Quantum free energy of a double well coupled linearly to an oscillator at T = 1/2

With ħ and Boltzmann's constant 1, H = (p_x² + p_y²)/2 + V on the whole plane, and V = −2x² + (9/2)(−(1/2)x + y)² + (1/4)x⁴. Bound F = −T ln Z, where Z = tr e^(−H/T).

Bounds are rounded outwards (lower ones down, upper ones up), and the gaps between them come from the printed numbers, unless stated otherwise.

Expanded, V = (1/4)x⁴ − (7/8)x² − (9/2)xy + (9/2)y².

Take a Gaussian state centred at (37/20, 93/100) with covariances [19/100, 1/20; 1/20, 19/100] in position and [10/7, −5/14; −5/14, 10/7] in momentum. By Wick, ⟨x⁴⟩ ≈ 15.723456, ⟨x²⟩ ≈ 3.6125, ⟨xy⟩ ≈ 1.7705 and ⟨y²⟩ ≈ 1.0549, so ⟨H⟩ ≈ 1.42857 + 3.93086 − 3.16094 − 7.96725 + 4.74705 ≈ −1.0217. The covariances' product has eigenvalues (n + ½)² = 1/4, 9/35, and those Bose occupations give the entropy S = Σ[(n + 1)ln(n + 1) − n ln n] ≈ 0.0422. Any state has ⟨H⟩ − TS ≥ F (Gibbs–Bogoliubov), so F ≤ −1.0428.

Oscillator states |n,m⟩ of frequencies 46/15 and 3 about (28/15, 14/15) have ⟨H⟩ ≈ 0.0398748n² + 2.99223n + 3m − 0.937436, whose lowest values are −0.937, 2.063, 2.095, 5.063, 5.095, 5.207. By Peierls's inequality their Boltzmann factors sum to at most Z, so all those with n, m ≤ 17 together give F ≤ −0.9398.

From below, V = (67/56)x² − (9/2)xy + (9/2)y² − 841/196 + P with P = (1/4)(x² − 29/7)² ≥ 0. Dropping P lowers every level, and leaves a harmonic well with floor −841/196, Hessian [67/28, −9/2; −9/2, 9] and ω² = 0.114, 11.279. The floor plus Σ T ln(2 sinh(ω/2T)), about −4.2908 − 0.1869 + 1.6786, gives F ≥ −2.7991.

Golden–Thompson, tr e^(A+B) ≤ tr e^A e^B, puts F above its classical value: Z ≤ (T/2π) ∫e^(−V/T). The first factor is 0.07958, and interval arithmetic puts the integral at most 2271, so F ≥ −2.5985.

Jensen's inequality for paths about their centroid (Feynman–Hibbs) smears V with variance 1/(12T) = 1/6 into (1/4)x⁴ − (5/8)x² − (9/2)xy + (9/2)y² + 5/8. The same formula then bounds Z from below, with an integral of at least 107.78, so F ≤ −1.0745.

Another split, picked for its gap in a larger basis, is V = (17/8)x² − (9/2)xy + (9/2)y² − 9 + P with P = (1/4)(x² − 6)². Now keep P, and let Π project on the harmonic well's states of few quanta. The levels of ΠHΠ bound F from above. Replacing P by the smaller PΠ(ΠPΠ)⁻¹ΠP (Bazley–Fox) bounds it from below, and changes only finitely many harmonic levels, so the rest sum exactly. Gaps are relative to the estimated mean energy above V's minimum, Δ ≈ 2.99.
quanta | states | F ≥ | F ≤ | gap/Δ | time
1 | 3 | −4.311 | 0.880 | 174% | <0.01 s
2 | 6 | −3.238 | 0.025 | 109% | <0.01 s
4 | 15 | −1.740 | −1.072 | 22% | <0.01 s
6 | 28 | −1.433 | −1.375 | 1.9% | 0.01 s
8 | 45 | −1.422 | −1.392 | 1.0% | 0.02 s
12 | 91 | −1.4133 | −1.4119 | 0.047% | 0.04 s
16 | 153 | −1.412984 | −1.412931 | 0.0018% | 0.08 s
22 | 276 | −1.4129728 | −1.4129717 | 3.7×10⁻⁵% | 0.3 s
With 91 states the first levels lie in [−1.0582, −1.0577], [−1.054, −1.051], [0.833, 0.839], [0.98, 1.00], [2.09, 2.11], [2.482, 2.487]. With the first split, 45 states would leave an unrounded gap of 20% of Δ. That split's harmonic bound beats the first row's lower bound.

These are the bounds on F over a range of temperatures, with each simple method's parameters chosen anew.
T | harmonic: F ≥ | classical: F ≥ | 276 states | Gaussian: F ≤ | Peierls: F ≤ | Hibbs: F ≤
1 | −3.669 | −2.623 | [−1.936, −1.935] | −1.185 | −1.032 | −1.872
1/2 | −2.800 | −2.599 | [−1.413, −1.412] | −1.042 | −0.939 | −1.074
1/4 | −2.468 | −2.949 | [−1.230, −1.229] | −1.037 | −0.937 | 0.055
1/8 | −2.348 | −3.301 | [−1.143, −1.142] | −1.037 | −0.937 | 2.404